Dicke model of 4 + 2 qubits

Qubits with Pauli matrices X, Y, Z form groups of N = 4 and 2, and Σₛ sums over group s. They couple to an untruncated mode through q = a + a† and yₛ = ΣₛXᵢ/√Nₛ. In units of a's quantum,
H = a†a + 0.75Σ₁Zᵢ + 2Σ₂Zᵢ + 0.3qy₁ + 0.2qy₂.
Enclose the ground energy E over all spin sectors, and ⟨q²⟩.

Bounds and percentage ranges are rounded outwards (lower ends down, upper ends up), and product states' energies are rounded up. Gaps and percentage errors come from the printed numbers.

With |A|² = A†A, a†a = |a − a†|²/4 + q²/4 − 1/2, so the commuting coordinates x = (q, y₁, y₂) have the potential xᵀKx/4, with K = [1, 0.6, 0.4; 0.6, 0, 0; 0.4, 0, 0]. The qubits' splittings are Δ = 1.5, 4. If each group were an oscillator (Holstein–Primakoff), the squared frequencies would be the eigenvalues of diag(1, 1.5, 4)(K + diag(0, 1.5, 4)), so z³ − 19.25z² + 53.07z − 25.92 = 0 and z ≈ 0.626, 2.58, 16.0. The unrounded roots estimate E as (Σ√z − 6.5)/2 − 7 ≈ −7.048426. A product state with ⟨X⟩ = 0, 0, and each mode in its best Gaussian state, gives E ≤ −7.00000. Ritz's method on 465 permutation-symmetric states about it gives E ≤ −7.04769, a gain of C ≈ 0.0477.

From below, subtract |A|²/4 for one operator A on each mode and each qubit, as if the ground state were a Gaussian in x.
For a: A = (a − a†) + 0.939q + 0.25y₁ + 0.081y₂. Its commutator leaves (0.939 − 1)/2 = −0.0305.
For a qubit of group 1: A = −icY + 1.238(X − y₁/√4) + (0.302q + 1.211y₁ − 0.005y₂)/√4. Its own X has the weight 1.238 + (1.211 − 1.238)/4 = 1.23125, so c = 1.5/1.23125 ≈ 1.218274 makes the commutator supply 0.75Z. In the sum over the group, Σ(X − y/√N)² = N − y² and its cross terms cancel, so the group costs 4(c² + 1.238²)/4 ≤ 3.01684.
For a qubit of group 2: A = −icY + 2.004(X − y₂/√2) + (0.162q − 0.007y₁ + 2.001y₂)/√2. Its own X has the weight 2.004 + (2.001 − 2.004)/2 = 2.0025, so c = 4/2.0025 ≈ 1.9975, and the cost is 2(c² + 2.004²)/4 ≤ 4.00302.
Let W's rows be the linear forms in x that end each A. What is left of K is
K + diag(0, 1.238², 2.004²) − WᵀW = [0.000831, 0.000662, 0.001289; 0.000662, 0.003574, −0.000188; 0.001289, −0.000188, 0.005429].
That is positive semidefinite, with the nonzero pivots 8.3e-4, 0.0030, 0.0029, so E ≥ −0.0305 − 3.01684 − 4.00302 = −7.05036.

With more digits, and with parts of W left out:
restriction | lower bound | gap/C | time
no x in the mode's A (adiabatic) | −7.501 | 9.5 | 10 ms
W diagonal | −7.608 | 12 | 10 ms
no q in the qubits' A | −7.138 | 1.9 | 10 ms
no y in the mode's A | −7.075 | 0.57 | 10 ms
no restriction | −7.04795 | 0.0055 | 10 ms
The oscillator estimate is too low by 0.99% to 1.6% of C.

Re-optimized squares give H + 0.01q² ≥ −7.03661 and H − 0.01q² ≥ −7.05961. Subtracting E ≤ −7.04769 and dividing shows 1.108 ≤ ⟨q²⟩ ≤ 1.192 in the ground state, where a's vacuum has 1.

With one thing changed, and C taken afresh in each row:
change | product state's ⟨X⟩ | its energy | oscillator estimate | E | gap/C
mode–qubit couplings × 0.25 | 0, 0 | −7.0000000 | −7.0027648 | [−7.0027639, −7.0027628] | 4.0e-4
× 0.5 | 0, 0 | −7.000000 | −7.011244 | [−7.011222, −7.011209] | 0.0012
× 0.75 | 0, 0 | −7.000000 | −7.026047 | [−7.025921, −7.025853] | 0.0026
× 1.5 | 0, 0 | −7.0000 | −7.1290 | [−7.1243, −7.1216] | 0.022
× 2 | 0.479, 0.189 | −7.026 | unstable | [−7.313, −7.280] | 0.13
each N × 4 | 0, 0 | −28.000000 | −28.048426 | [−28.048305, −28.048235] | 0.0015
each N × 20 | 0, 0 | −140.000000 | −140.048426 | [−140.048405, −140.048387] | 3.7e-4